A spin-1 Coulomb problem with Weyl spin–orbit coupling, in a Zeeman field

In effective atomic units, H = ½p² + S·p − S_z − 1/r, with spin-1 matrices S. Enclose E, the lowest level with J_z = L_z + S_z = 0, in the 3D continuum.

Bounds are rounded outwards (lower ones down, upper ones up). Gaps and percentages come from the printed numbers.

Without the attraction, H₀ has the lowest band ½p² − √(p_x² + p_y² + (p_z − 1)²). At its minimum the spin lies along the field, and the energy is E₀ = −1²/2 − 1 = −1.5.

Absorbing the coupling into a matrix gauge field costs at most (1 + 1)/2, so the diamagnetic inequality gives E ≥ −0.5 − 1 − 1 = −2.5. Giving 0.245p² to the attraction puts its lowest level in this sector, n = 1, at −0.5/0.49. Then the band of H₀ − 0.245p² starts at −1²/1.02 − 1 = −101/51. Together, E ≥ −3.0009. From above, the trial function e^(−λr) with nℓ, m, spin = 1s, 0, 0 has ⟨H⟩ = 0.5λ² − λ, and λ = 1 gives E ≤ −0.5.

To prove E ≥ ε, show that H − ε has no negative eigenvalue. For a share t of the kinetic energy, write H − ε = [t(p² + λ²)/2 − 1/r] + W. The bracket is diagonal in the Sturmians, which are Coulomb functions with the common exponent λ and ⟨1/r⟩ = 1, here times i^ℓ. Its entries are tλn − 1, with n = radial nodes + ℓ + 1, so only the first few are negative. If W ≥ 0, then W ≥ WP(PWP)⁻¹PW for any projector P (Aronszajn), and with P on a few Sturmians that leaves a finite matrix. For one function φ, with w = ⟨s, Wφ⟩ on each Sturmian s, the determinant changes sign, so that one negative eigenvalue is lifted, if ⟨φ, Wφ⟩ + Σw²/(tλn − 1) < 0. Sturmians left out of a table have w = 0.

Take t = 0.34, λ = 1.8 and ε = −2.32. Then the band of H₀ − 0.17p² starts at −1²/1.32 − 1 = −58/33. That is at least ε + tλ²/2 = −1.7692, so W ≥ 0. For the single Sturmian φ with nℓ, m, spin = 1s, 0, 0, which S_z annihilates,
  Wφ = [1.188/r + 0.7 + S·p]φ.
The table has each operator's element between s and φ at λ = 1. By scaling, w is their sum with the weights 0.7/1.8 ≈ 0.38889 and 1, plus 1.188 for s = φ.
s (nℓ, m, spin) | overlap | S·p | w | tλn − 1 | w²/(tλn − 1)
1s, 0, 0 | 1 | 0 | 1.577 | −0.388 | −6.410
2s, 0, 0 | −√2/2 | 0 | −0.2750 | 0.224 | 0.3376
2p, 1, −1 | 0 | −√2/2 | −0.7071 | 0.224 | 2.232
2p, −1, +1 | 0 | √2/2 | 0.7071 | 0.224 | 2.232
The last column and ⟨φ, Wφ⟩ = 1.577 add up to −0.031 < 0. That lifts the bracket's only negative entry, so E ≥ −2.32.

Now P takes all Sturmians with n ≤ N. The upper bound is Rayleigh–Ritz's in the same shells, with its own λ, and both are checked in interval arithmetic.
N | functions | λ | t | lower | upper | gap/binding | seconds, given λ
1 | 1 | 1.7 | 0.36 | −2.34 | −0.5 | 7.2 | 0.009
2 | 5 | 1.5 | 0.3 | −2.06 | −1.39 | 2.6 | 0.009
3 | 12 | 1.5 | 0.23 | −1.91 | −1.64 | 1.0 | 0.01
5 | 35 | 1.5 | 0.164 | −1.785 | −1.745 | 0.16 | 0.01
7 | 70 | 1.2 | 0.19 | −1.7598 | −1.7559 | 0.015 | 0.01
10 | 145 | 1.2 | 0.19 | −1.757232 | −1.757153 | 3.1e-4 | 0.03
14 | 287 | 1.2 | 0.19 | −1.75718518 | −1.75718473 | 1.7e-6 | 0.09
20 | 590 | 1.2 | 0.19 | −1.75718493809 | −1.75718493789 | 7.8e-10 | 0.4
λ and t are only roughly tuned in each row, so a row can do worse than an earlier bound. The binding energy obeys 0.25718493789 ≤ E₀ − E ≤ 0.25718493809, and relative gaps use its lower end. The earlier lower bounds fall short of the best upper one by 289% (diamagnetic inequality), 484% (shared kinetic energy) and 219% (one-function projection).

Perturbation theory from −1/2 adds −1 (ℓ = 1) at second order. Its total, −1.500, is above the best upper bound by 100% of the binding energy.

Keeping only the lowest angular momenta, at N = 10 and the same λ, with t searched afresh:
max ℓ | its weight in ψ at N = 20 (uncertified) | lower | upper
0 | 0.1235 | −2.34 | −0.5
1 | 0.3675 | −2.03 | −1.42
2 | 0.3063 | −1.90 | −1.668
3 | 0.1390 | −1.815 | −1.732
4 | 0.0465 | −1.776 | −1.7501

The best Ritz function's moments (uncertified), with the first trial's in brackets, are ⟨1/r⟩ ≈ 0.620 (1.00), ⟨r⟩ ≈ 2.33 (1.50), ⟨S·p⟩ ≈ −1.24 (0) and ⟨S_z⟩ ≈ 0.829 (0).

Varying a factor on the coupling:
factor | E₀ | binding at least | at most
0.3 | −1.045 | 0.13791 | 0.13792
0.7 | −1.245 | 0.19332 | 0.19334
1 | −1.5 | 0.25718 | 0.25719
1.4 | −1.98 | 0.35953 | 0.35954

The sector's lowest level of H + gS_z is concave in g, and its slope is the mean ⟨S_z⟩. So the chords between lower bounds at ±g and E ≤ −1.75718493789 enclose that mean.
g | lower at g | lower at −g | mean ≥ | ≤
0.3 | −1.53071078637 | −2.01931010574 | 0.75 | 0.88
0.03 | −1.73248616086 | −1.78222671849 | 0.823 | 0.835
0.003 | −1.75469918093 | −1.75967412382 | 0.8285 | 0.8298